From density inequalities to an energy bound: U¹⁴⁺

The uranium ion U¹⁴⁺ has 78 electrons and a fixed nucleus, with H = Σᵢ(−½∇ᵢ² − 92/rᵢ) + W (continuum, nonrelativistic, atomic units), where W sums 1/rᵢⱼ over 3003 pairs. A state with density ρ has kinetic energy T ≥ K∫ρ^(5/3) with K = 2.235 (Lieb–Thirring, with Frank, Hundertmark, Jex and Nam's constant), and ⟨W⟩ ≥ D(ρ) − C∫ρ^(4/3) with C = 1.68 (Lieb–Oxford), where D is the Hartree energy. Use them to bound U¹⁴⁺'s lowest energy E.

Bounds are rounded outwards (lower ones down, upper ones up). Gaps and percentages come from the printed numbers.

The Hartree–Fock determinant [Xe] 4f¹⁴ 5d¹⁰ ¹S gives E ≤ −25615. It has T = 25615 against K∫ρ^(5/3) = 19064, and a repulsion 424 below its Hartree energy against the allowance C∫ρ^(4/3) = 928 (ρ spherically averaged). So Lieb–Thirring gives away 6551, or 26% of T, and Lieb–Oxford 504.

Without W, Lieb–Thirring gives E ≥ −1.471 × 92² × 78^(1/3) ≥ −53197, where the exact shells give −92²(2/2 + 8/8 + 18/18 + 32/32 + 18/50) ≥ −36904. To keep W, use D(ρ) ≥ ∫Vρ − D(σ), which drops D(ρ − σ) ≥ 0. Here σ is a sum of Gaussians of charges q and radii a, with the potential V = Σq erf(r/a)/r. Then E ≥ 78μ − D(σ) + ∫min[Kρ^(5/3) − Cρ^(4/3) − (92/r − V + μ)ρ], minimized over ρ at each point. With (q, a) = (1.6, 0.0083), (9.5, 0.04), (27.7, 0.13), (38.8, 0.38) and μ = −14, E ≥ −38895. That is still 1991 below the bare shells.

Instead, apply Lieb–Thirring only to a share ε of T, just to tame the concave term, and keep the rest exact. As f(ρ) = εKρ^(5/3) − Cρ^(4/3) ≥ −C²ρ/(4εK), that costs about εT + 78C²/(4εK) = 25615ε + 24.6/ε, which suggests ε ≈ 0.031. The full bound is best at ε = 0.03, which leaves 78 electrons in h = −0.485∇² − 92/r + V − C²/(0.12K), a shift of about 10.5. Then (q, a) = (1.2, 0.0092), (5, 0.036), (14.5, 0.096), (32.6, 0.26), (24.7, 0.64) gives D(σ) ≤ 9412.18 (the unrounded sum of self-energies near 62.4, 277, 874, 1631, 380 and cross terms near 182, 204, 170, 52.3, 798, 701, 217, 1924, 624, 1315) and, per electron, the lower bounds 1s² −3790.89, 2s² −667.10, 2p⁶ −644.84, 3s² −179.88, 3p⁶ −169.21, 3d¹⁰ −149.35, 4s² −57.84, 4p⁶ −53.01, 4d¹⁰ −44.05, 4f¹⁴ −31.77, 5s² −26.27, 5p⁶ −24.42, 5d¹⁰ −21.20, so E ≥ −17383.62 − 9412.18 ≥ −26796.

A better line under f is a tangent to its convex envelope g, taken at the local value of σ: f(ρ) ≥ g(σ) + g′(σ)(ρ − σ). For ε = 0.044, g = f above ρ = (C/(2εK))³ = 623, where the determinant has about 21 electrons. Now h = −0.478∇² − 92/r + V + g′(σ), with (q, a) = (0.16, 0.0048), (1.2, 0.011), (5.1, 0.038), (14.5, 0.098), (32.8, 0.26), (24.3, 0.64). The tables give its terms at a few radii (adding V's parts as rounded), and then its filled levels beside the unscreened ones.

r | σ | V | g′(σ)
0.01 | 92900 | 16 + 96 + 148 + 166 + 142 + 43 = 611 | 235
0.03 | 11900 | 5 + 40 + 125 + 162 + 142 + 43 = 517 | 34.3
0.1 | 1300 | 2 + 12 + 51 + 123 + 136 + 42 = 366 | −4.92
0.3 | 102 | 0.5 + 4.0 + 17.0 + 48.3 + 98.1 + 39.9 = 207.8 | −7.18
1 | 1.45 | 0.2 + 1.2 + 5.1 + 14.5 + 32.8 + 23.6 = 77.4 | −7.18

subshell | electrons | −92²/(1.912n²) | determinant's orbital energy | level ≥
1s | 2 | −4427 | −3725 | −3656.01
2s | 2 | −1107 | −659 | −650.07
2p | 6 | −1107 | −637 | −630.92
3s | 2 | −492 | −175 | −174.71
3p | 6 | −492 | −164 | −165.15
3d | 10 | −492 | −144 | −147.01
4s | 2 | −277 | −51.7 | −54.12
4p | 6 | −277 | −46.7 | −49.59
4d | 10 | −277 | −37.4 | −41.01
4f | 14 | −277 | −24.6 | −28.96
5s | 2 | −177 | −17.9 | −22.88
5p | 6 | −177 | −15.9 | −21.11
5d | 10 | −177 | −12.2 | −17.96

With D(σ) ≤ 9474.04 (the unrounded sum of self-energies near 2.13, 52.2, 273, 856, 1651, 368 and cross terms near 18.1, 24.0, 26.7, 22.8, 6.85, 175, 199, 171, 51.4, 794, 718, 218, 1931, 614, 1302) and ∫[σg′(σ) − g(σ)] ≤ 316.48, E ≥ −16781.44 − 9474.04 − 316.48 ≥ −26572. Other shares, with σ refitted, give:

ε | constant shift: E ≥ | tangent: E ≥ | gain
0.01 | −27913 | −27907 | 6
0.02 | −26941 | −26881 | 60
0.09 | −27961 | −26776 | 1185
0.2 | −31618 | −27560 | 4058

Evaluating each step in the determinant splits the gap (uncertified):

step | constant, ε = 0.03 | tangent, ε = 0.044
Lieb–Oxford | 504 | 504
Lieb–Thirring on εT | 197 | 288
replacing f by a line | 465 | 153
D(ρ − σ) | 1 | 2
the rest (orbital relaxation, mesh and rounding) | 14 | 10

The pointwise, constant and tangent bounds miss the determinant by 52%, 4.6% and 3.7% of its energy. In the last, Lieb–Oxford causes 53% of the gap. The bound −26572 closes 92% of the bare shells' gap. Onsager's smearing, which needs no share of T, gives the best bound, E ≥ −26024. The pointwise, constant and tangent bounds took 1, 2 and 10 seconds, but the constant one started from the σ of Onsager's bound, which took 8.